¹⁸F in the p1/2–s1/2–d5/2 shell model with pairing and quadrupole forces, spin 0

¹⁸F is modelled as three protons and three neutrons outside an inert ¹²C core, in the finite basis of the orbits 0p1/2, 1s1/2 and 0d5/2 at ε = 0, 3.1 and 3.9 MeV. They interact only through isovector pairing of time-reversed states, with G = 0.6 MeV (so that a J = 0 pair in one orbit gains (j + ½)G), and the force −0.4 MeV·(r₁r₂/b²)² P₂(cos θ₁₂) between distinct nucleons, for oscillator orbitals of length b. Bound E, the lowest of the 99 levels with spin I = 0 and either parity.

After allowing for any numerical error, bounds are rounded outwards (lower ones down, upper ones up). Gaps come from the printed numbers.

Diagonal elements of the interaction V, in MeV:
p1/2–p1/2, J = 0, 1: −0.60, 0
p1/2–s1/2, J = 0, 1: 0, 0 (T = 0) and 0, 0 (T = 1)
p1/2–d5/2, J = 2, 3: 0, 0 (T = 0) and 0, 0 (T = 1)
s1/2–s1/2, J = 0, 1: −0.60, 0
s1/2–d5/2, J = 2, 3: 0.16, −0.80 (T = 0) and −0.16, 0.80 (T = 1)
d5/2–d5/2, J = 0…5: −2.92, −0.74, −0.11, 0.46, 0.56, −0.40
Between J = 0 pairs in p1/2, s1/2, d5/2, V ≈ [−0.60, −0.60, −1.04; −0.60, −0.60, −2.42; −1.04, −2.42, −2.92].

Average over all determinants of protons (p1/2)² (s1/2)¹, neutrons (p1/2)² (s1/2)¹. Pair counts times means of the unrounded V, isospin 0 then 1, are 3·0 + 3·(−0.600) for p1/2–p1/2 and 0.75·0 + 0.25·(−0.600) for s1/2–s1/2, with a mean of 0 for the other 8 pairs. With Σε = 6.2, this centroid, taken without regard to spin, is 4.25.

H is the sum over 15 pairs of V + (ε₁ + ε₂)/5, whose lowest eigenvalues, with their (J, T), are at least −3.481 (0⁺, 1), −0.105 (0⁺, 1), −0.063 (3⁺, 0) and −0.001 (1⁺, 0). So E ≥ 15·(−3.481) ≥ −52.22. By Yang's bound one pair state holds at most 6·16/(2·20) = 12/5 pairs, so filling the multiplets gives E ≥ (36/5)·(−3.481) + (36/5)·(−0.105) + (3/5)·(−0.063) ≥ −25.86.

Minimizing ⟨H⟩ over two-body density matrices that obey necessary conditions gives a lower bound. Coupled to good angular momentum, the matrix has 30 entries, with ⟨I²⟩ = 0. D, Q and G require ⟨O†O⟩ ≥ 0 for O = aa, a†a† and a†a, and T1 and T2 require ⟨O†O + OO†⟩ ≥ 0 for a†a†a† and a†a†a, in blocks labelled by the rank, parity and isospin of O. Where a row's optimum clearly violates a block not yet imposed, one is named.
conditions | blocks, largest size | E ≥ | gap | violated eigenvalue | time
D | 16, 3 | −30.80 | 727% | G(1⁺, 0): −1.6 | 20 ms
DQ | 32, 3 | −30.80 | 727% | G(1⁺, 0): −1.6 | 20 ms
DG | 36, 3 | −3.04 | 72% | T2(1/2⁺, 1/2): −0.14 | 30 ms
DQG | 52, 3 | −3.04 | 72% | T2(1/2⁺, 1/2): −0.14 | 40 ms
+T1 | 75, 8 | −3.04 | 72% | T2(1/2⁺, 1/2): −0.14 | 80 ms
+T2 | 102, 24 | −1.83 | 43% | – | 0.2 s
From above, diagonalization in the better parity sector (948 states, 40 ms) gives 0.01. So −1.83 ≤ E ≤ 0.01 MeV, with the lower bound from the +T2 row, whose own certificate isn't printed. Gaps to that upper bound are shares of 4.24 MeV, the trial state's gain below the centroid.

In the trial state, the DQG certificate's squares make up its gap of 3.05 MeV (G 89%, D 11%). Of its 20 G blocks, these matter most. Listed, from unrounded values, are the lowest eigenvalue at the DQ optimum, the MeV lost if the block is dropped, its squares' value in the trial state, and the main transitions in its leading square (where that is well determined).
block | eigenvalue | loss | value | transitions
(0⁺, 1) | −0.18 | 3.5 | 2.17 | 76% d5/2→d5/2, 20% s1/2→s1/2
(1⁺, 0) | −1.57 | 2.2 | 0.03 | –
(3⁻, 0) | −0.75 | 0.95 | 0.15 | 88% d5/2→p1/2, 12% p1/2→d5/2
(3⁺, 0) | −0.78 | 0.88 | 0.09 | 54% d5/2→s1/2, 31% s1/2→d5/2, 15% d5/2→d5/2
(2⁻, 0) | −0.75 | 0.66 | 0.11 | 88% d5/2→p1/2, 12% p1/2→d5/2
(1⁻, 0) | −1.49 | 0.51 | 0.07 | 80% s1/2→p1/2, 20% p1/2→s1/2
(0⁻, 0) | −1.49 | 0.25 | 0.02 | 80% s1/2→p1/2, 20% p1/2→s1/2
(2⁺, 0) | −0.78 | 0.20 | 0.02 | 59% d5/2→s1/2, 41% s1/2→d5/2

The orbits' occupations (uncertified), and the number of pairs in the fullest J = 0 isotriplet:
optimum | p1/2 | s1/2 | d5/2 | pairs
DQ | 1.42 | 1.57 | 3.01 | 11.19
DQG | 2.90 | 1.09 | 2.01 | 3.00
+T1 | 2.90 | 1.09 | 2.01 | 3.00
+T2 | 3.08 | 1.04 | 1.88 | 2.92
diagonalization | 3.41 | 1.04 | 1.54 | 2.72

The lowest level of each of these spins, with the same H, has these two lower bounds and upper bound:
I | DQG | +T2 | E ≤
0 | −3.04 | −1.83 | 0.01
1 | −2.93 | −1.62 | 2.48
2 | −2.63 | −0.99 | 3.55
3 | −1.95 | 0.03 | 3.43
4 | −0.81 | 1.43 | 5.84
5 | 0.76 | 3.23 | 5.07
6 | 2.79 | 5.60 | 9.72
These figures can't order I = 1 or 2 against I = 0. Above the I = 0 level, I = 3 lies at 0.02 to 5.26, I = 5 lies at 3.22 to 6.90 and I = 4 lies at 1.42 to 7.67 MeV, and I = 6 lies above it too.